Bounds from closed walks for the Hubbard model on the stub chain at n = 1

Spin-½ electrons move on an infinite one-dimensional lattice with sites A, B and C in each cell. Each cell's bonds, with the far end's cell offset in brackets, are of two types:
  α (backbone): A–B, B–A(1)
  β (stubs): A–C
Coordination numbers are 3 for A, 2 for B, and 1 for C.

  H = −Σ_bonds t T_ij + Σ_sites U d_i,

with T_ij = Σ_σ (c†_iσ c_jσ + h.c.), n_i = n_i↑ + n_i↓ and d_i = n_i↑ n_i↓. Here t = 1 and U = 12. There is n = 1 electron per site, and e is the ground-state energy per site. What do closed walks prove about e and ⟨d⟩?

Bounds are rounded outwards (lower ones down, upper ones up). Gaps come from the printed bounds, as does the percentage after “at least”, which is rounded down.

The Langer–Mattis bound. The lattice is bipartite, with A on one side and B and C on the other, so averaging over particle–hole conjugation makes every ⟨n_iσ⟩ = ½. Then b_iσ = (2n_i,−σ − 1)c_iσ has {b, b†} = 1 and ⟨{c, b†}⟩ = 0, so c and b obey Pauli's principle as two orbitals would. Since d = (c†b + b†c)/4 + n_σ/2, H is quadratic in them apart from U/4 per site, and a level ε of the hopping matrix gives the block [[ε, 1.5], [1.5, 0]] for each spin. Filling the negative levels gives
  e ≥ 3 − avg √(ε² + 9),
where avg is the mean over that matrix's spectrum. The Fermi sea in a staggered magnetic field ±Δ has ⟨d_i⟩ = ¼ − m_i², m_i being its staggered shift of ⟨n_i↑⟩. With |U|m² ≥ 2Δm − Δ²/|U|,
  e ≤ 3 + Δ²/12 − avg √(ε² + Δ²).

At wave number k the levels solve ε³ − (3 + 2 cos k)ε = 0. Let w count the walks of j steps to each site. Then Σw², averaged over the start, is M_2j = avg ε^2j.
  From A, by j:
    1: 1 on B(−1), B, C. Σw² = 3.
    2: 3 on A; 1 on A(−1), A(1). Σw² = 11.
    3: 4 on B(−1), B; 3 on C; 1 on B(−2), C(−1), B(1), C(1). Σw² = 45.
    4: 11 on A; 6 on A(−1), A(1); 1 on A(−2), A(2). Σw² = 195.
    5: 17 on B(−1), B; 11 on C; 7 on B(−2), B(1); 6 on C(−1), C(1); 1 on B(−3), C(−2), B(2), C(2). Σw² = 873.
    6: 45 on A; 30 on A(−1), A(1); 9 on A(−2), A(2); 1 on A(−3), A(3). Σw² = 3989.
  From B, by j:
    1: 1 on A, A(1). Σw² = 2.
    2: 2 on B; 1 on B(−1), C, B(1), C(1). Σw² = 8.
    3: 4 on A, A(1); 1 on A(−1), A(2). Σw² = 34.
    4: 8 on B; 5 on B(−1), B(1); 4 on C, C(1); 1 on B(−2), C(−1), B(2), C(2). Σw² = 150.
    5: 17 on A, A(1); 7 on A(−1), A(2); 1 on A(−2), A(3). Σw² = 678.
    6: 34 on B; 24 on B(−1), B(1); 17 on C, C(1); 8 on B(−2), B(2); 7 on C(−1), C(2); 1 on B(−3), C(−2), B(3), C(3). Σw² = 3116.
  From C, by j:
    1: 1 on A. Σw² = 1.
    2: 1 on B(−1), B, C. Σw² = 3.
    3: 3 on A; 1 on A(−1), A(1). Σw² = 11.
    4: 4 on B(−1), B; 3 on C; 1 on B(−2), C(−1), B(1), C(1). Σw² = 45.
    5: 11 on A; 6 on A(−1), A(1); 1 on A(−2), A(2). Σw² = 195.
    6: 17 on B(−1), B; 11 on C; 7 on B(−2), B(1); 6 on C(−1), C(1); 1 on B(−3), C(−2), B(2), C(2). Σw² = 873.
So M_2 = (3 + 2 + 1)/3 = 2, M_4 = (11 + 8 + 3)/3 = 22/3, M_6 = (45 + 34 + 11)/3 = 30, M_8 = (195 + 150 + 45)/3 = 130, M_10 = 582 and M_12 = 7978/3.

In x = ε², the square root has negative even derivatives and positive odd ones. So Gauss's quadrature overestimates its mean, and Radau's, with an extra node at x = 0, underestimates it.
  One Gauss node, at M_2: e ≥ 3 − √(2 + 9) ≥ −0.3167.
  One Radau node, at M_4/M_2 = 11/3 with weight M_2²/M_4 = 6/11, and Δ = 5.8: 3 + 841/300 − (5/11) × 5.8 − (6/11)√(11/3 + 33.64) gives e ≤ −0.1646.
More nodes are zeros of the orthogonal polynomials P_(j+1) = εP_j − a_j P_(j−1), with a_j = 2, 5/3, 14/15, 64/35, 135/224, 679/288. Each sum is of weight × square root, and its bound is certified from unrounded values.
  Gauss, to M_6: 15x² − 69x + 28 = 0 at 0.44977 and 4.15023; 0.58107 × 3.07405 + 0.41893 × 3.62632 ≈ 3.30541, so e ≥ −0.3055.
  Radau, to M_8, Δ = 5.8: 7x² − 45x + 60 = 0 at 1.88756 and 4.54101; 0.35556 × 5.80000 + 0.34914 × 5.96050 + 0.29530 × 6.17908 ≈ 5.96798, so e ≤ −0.1646.
  Gauss, to M_10: 32x³ − 225x² + 363x − 36 = 0 at 0.10604, 2.28778 and 4.63744; 0.41394 × 3.01762 + 0.32418 × 3.35973 + 0.26188 × 3.69289 ≈ 3.30536, so e ≥ −0.3054.
  Radau, to M_12, Δ = 5.8: 18x³ − 169x² + 477x − 384 = 0 at 1.38246, 3.23231 and 4.77412; 0.33681 × 5.80000 + 0.24777 × 5.91798 + 0.21132 × 6.07226 + 0.20410 × 6.19791 ≈ 5.96798, so e ≤ −0.1646.
Walks of 16, 24 or 32 steps give −0.3054 ≤ e ≤ −0.1646, in <0.1 s. By Radau's rule the lower formula is at most −0.3053.

Anderson's bound instead spreads one cell of H − μN over equivalent terms of an operator h on the sites A0 B0 A1 B1 C1 A2, numbered from 1, and takes its lowest level over all particle numbers. Sites are named by position, so B1 is site B of cell 1. The best weights, at μ = 6, round to
  h = −0.39(T_12 + T_46)/2 − 1.61(T_23 + T_34)/2 − T_35 − 0.1(d_1 + d_6)/2 + 12.1 d_3 + 12(d_2 + d_4)/2 + 12 d_5 + 0.05(n_1 + n_6)/2 − 6.05 n_3 − 6(n_2 + n_4)/2 − 6 n_5.
With 0, 1, 2, … electrons the lowest levels are about 0.00, −7.20, −12.78, −15.93, −18.666, −18.668, −18.668, −18.668, −18.666, −15.93, −12.78, −7.20, 0.00. The proved minimum gives e ≥ [−18.6681 + 6 × 3]/3 = −0.2227.
Below, U varies, and the best bounds' gap is relative to |upper bound|.
U | Langer–Mattis | cluster | upper bound | gap
3 | −0.7314 | −0.6695 | −0.5615 | 19%
6 | −0.5132 | −0.4160 | −0.3184 | 31%
12 | −0.3054 | −0.2227 | −0.1646 | 35%
24 | −0.1627 | −0.1134 | −0.0830 | 37%
48 | −0.0829 | −0.0570 | −0.0416 | 37%
The cluster is better in every row. At large U the two formulas tend to −4/|U| and −2/|U|.

At U = 12, a matrix-product state of bond dimension 99 improves the upper bound to −0.2109, so at least 32% of the gap between the two 32-step bounds lies on the upper side. Thus −0.2227 ≤ e ≤ −0.2109. The lower bound comes from the cluster, as worked above. Since e is concave in U with slope ⟨d⟩, the chord to U = 24 gives ⟨d⟩ ≥ (−0.1134 + 0.2109)/12 ≥ 0.008, and that to U = 6 gives ⟨d⟩ ≤ (−0.2109 + 0.4160)/6 ≤ 0.035. Uncertified, the lower formula's slope is 0.022, and the best trial state has 0.017.